Single positivity conditions for spinless fermions on a graph of six sites and seven bonds

The c are fermion operators, and n = c†c. There are N particles. Enclose the lowest eigenvalue E₀ of
  H = 4n₁n₂ + 4n₂n₃ + 4n₃n₄ + 4n₃n₅ + 4n₄n₅ + 4n₄n₆ + 4n₅n₆ − (c†₁c₂ + c†₂c₃ + c†₃c₄ + c†₃c₅ + c†₄c₅ + c†₄c₆ + c†₅c₆ + h.c.); N = 2

Bounds are rounded outwards (lower ones down, upper ones up). Percentages come from the rounded numbers as printed.

H is unchanged by complex conjugation and the site permutation (4 5). Average the ground state over the group that these generate, and write ≃ between operators that then have equal means. Then H ≃ −2c†₁c₂ − 2c†₂c₃ − 4c†₃c₄ − 2c†₄c₅ − 4c†₄c₆ + 4n₁n₂ + 4n₂n₃ + 8n₃n₄ + 4n₄n₅ + 8n₄n₆. The aim is to write this as a constant plus positive multiples of operators P with ⟨P⟩ ≥ 0. Below, |A|² is A†A. The standard conditions D, Q and G are A†A for A made of cc, c†c† and c†c, while T1 and T2 are A†A + AA† for ccc and c†cc.

With inequalities on single sites and bonds, the operators are
  P₁ = 2 − Σn ≃ 2 − n₁ − n₂ − n₃ − 2n₄ − n₆ (mean 0)
  P₂ = n₁n₂ (D)
  P₃ = |2n₁(1 − n₂) − c†₁c₂|² = 4n₁ + n₂ − 5n₁n₂ − (2c†₁c₂ + h.c.) ≃ 4n₁ + n₂ − 4c†₁c₂ − 5n₁n₂
  P₄ = |3n₁(1 − n₂) − c†₁c₂|² = 9n₁ + n₂ − 10n₁n₂ − (3c†₁c₂ + h.c.) ≃ 9n₁ + n₂ − 6c†₁c₂ − 10n₁n₂
  P₅ = n₂n₃ (D)
  P₆ = |2n₂(1 − n₃) − c†₂c₃|² = 4n₂ + n₃ − 5n₂n₃ − (2c†₂c₃ + h.c.) ≃ 4n₂ + n₃ − 4c†₂c₃ − 5n₂n₃
  P₇ = n₃n₄ (D)
  P₈ = (1 − n₃)(1 − n₄) = 1 − n₃ − n₄ + n₃n₄ (Q)
  P₉ = |n₃(1 − n₄) − c†₃c₄|² = n₃ + n₄ − 2n₃n₄ − (c†₃c₄ + h.c.) ≃ n₃ + n₄ − 2c†₃c₄ − 2n₃n₄
  P₁₀ = n₄n₅ (D)
  P₁₁ = (1 − n₄)(1 − n₅) = 1 − n₄ − n₅ + n₄n₅ ≃ 1 − 2n₄ + n₄n₅ (Q)
  P₁₂ = |n₄(1 − n₅) − c†₄c₅|² = n₄ + n₅ − 2n₄n₅ − (c†₄c₅ + h.c.) ≃ 2n₄ − 2c†₄c₅ − 2n₄n₅
  P₁₃ = n₄n₆ (D)
  P₁₄ = |n₄(1 − n₆) − c†₄c₆|² = n₄ + n₆ − 2n₄n₆ − (c†₄c₆ + h.c.) ≃ n₄ + n₆ − 2c†₄c₆ − 2n₄n₆
  P₁₅ = |n₄(1 − n₆) − 2c†₄c₆|² = n₄ + 4n₆ − 5n₄n₆ − (2c†₄c₆ + h.c.) ≃ n₄ + 4n₆ − 4c†₄c₆ − 5n₄n₆
Then 14H ≃ 34P₁ + 96P₂ + 4P₃ + 2P₄ + 91P₅ + 7P₆ + 167P₇ + P₈ + 28P₉ + 78P₁₀ + 6P₁₁ + 14P₁₂ + 171P₁₃ + 22P₁₄ + 3P₁₅ − 75, so E₀ ≥ −75/14 ≥ −5.3572.

Allowing triangles too, the new operators are
  P₁₆ = |n₁(1 − n₂) − c†₁c₂|² = n₁ + n₂ − 2n₁n₂ − (c†₁c₂ + h.c.) ≃ n₁ + n₂ − 2c†₁c₂ − 2n₁n₂
  P₁₇ = |n₂(1 − n₃) − c†₂c₃|² = n₂ + n₃ − 2n₂n₃ − (c†₂c₃ + h.c.) ≃ n₂ + n₃ − 2c†₂c₃ − 2n₂n₃
  P₁₈ = |c†₃ + c†₄ + c†₅|² = 3 − n₃ − n₄ − n₅ − (c†₃c₄ + c†₃c₅ + c†₄c₅ + h.c.) ≃ 3 − n₃ − 2n₄ − 4c†₃c₄ − 2c†₄c₅
  P₁₉ = |c†₄ + c†₅ + c†₆|² = 3 − n₄ − n₅ − n₆ − (c†₄c₅ + c†₄c₆ + c†₅c₆ + h.c.) ≃ 3 − 2n₄ − n₆ − 2c†₄c₅ − 4c†₄c₆
  P₂₀ = |c₄ + 2c₅ − 2c₆|² = n₄ + 4n₅ + 4n₆ + (2c†₄c₅ − 2c†₄c₆ − 4c†₅c₆ + h.c.) ≃ 5n₄ + 4n₆ + 4c†₄c₅ − 12c†₄c₆
Then 63H ≃ 105P₁ + 399P₂ + 21P₃ + 378P₅ + 644P₇ + 70P₉ + 340P₁₀ + 44P₁₂ + 672P₁₃ + 84P₁₄ + 21P₁₆ + 63P₁₇ + 28P₁₈ + 3P₁₉ + 6P₂₀ − 303, so E₀ ≥ −101/21 ≥ −4.8096.

For an upper bound, take the state (unnormalized; a ket lists its sites' occupations, and its own creation operators stand in the order of those sites):
  3|101000⟩ + 5|100100⟩ + 5|100010⟩ + 4|100001⟩ + 2|011000⟩ + 5|010100⟩ + 5|010010⟩ + 5|010001⟩ + |001100⟩ + |001010⟩ + 2|001001⟩ on sites 1, 2, 3, 4, 5 and 6, with ⟨c†₁c₂⟩ = 19/40, ⟨c†₂c₃⟩ = 1/8, ⟨c†₃c₄⟩ = ⟨c†₃c₅⟩ = 5/32, ⟨c†₄c₅⟩ = 51/160, ⟨c†₄c₆⟩ = ⟨c†₅c₆⟩ = 47/160, ⟨n₁n₂⟩ = ⟨n₄n₅⟩ = ⟨n₄n₆⟩ = ⟨n₅n₆⟩ = 0, ⟨n₂n₃⟩ = 1/40, ⟨n₃n₄⟩ = ⟨n₃n₅⟩ = 1/160
This gives −2·(19/40) − 2·(1/8) − 4·(5/32) − 2·(51/160) − 4·(47/160) = −291/80 from the hopping and 4·(1/40) + 8·(1/160) = 3/20 from the interaction. So ⟨H⟩ = −3.4875.

Hence −4.8096 ≤ E₀ ≤ −3.4875, a gap of 36% of the energy that the trial state gains by hopping (3.638). Numerically (uncertified) E₀ ≈ −3.5165, so the lower bound has 98% of the slack.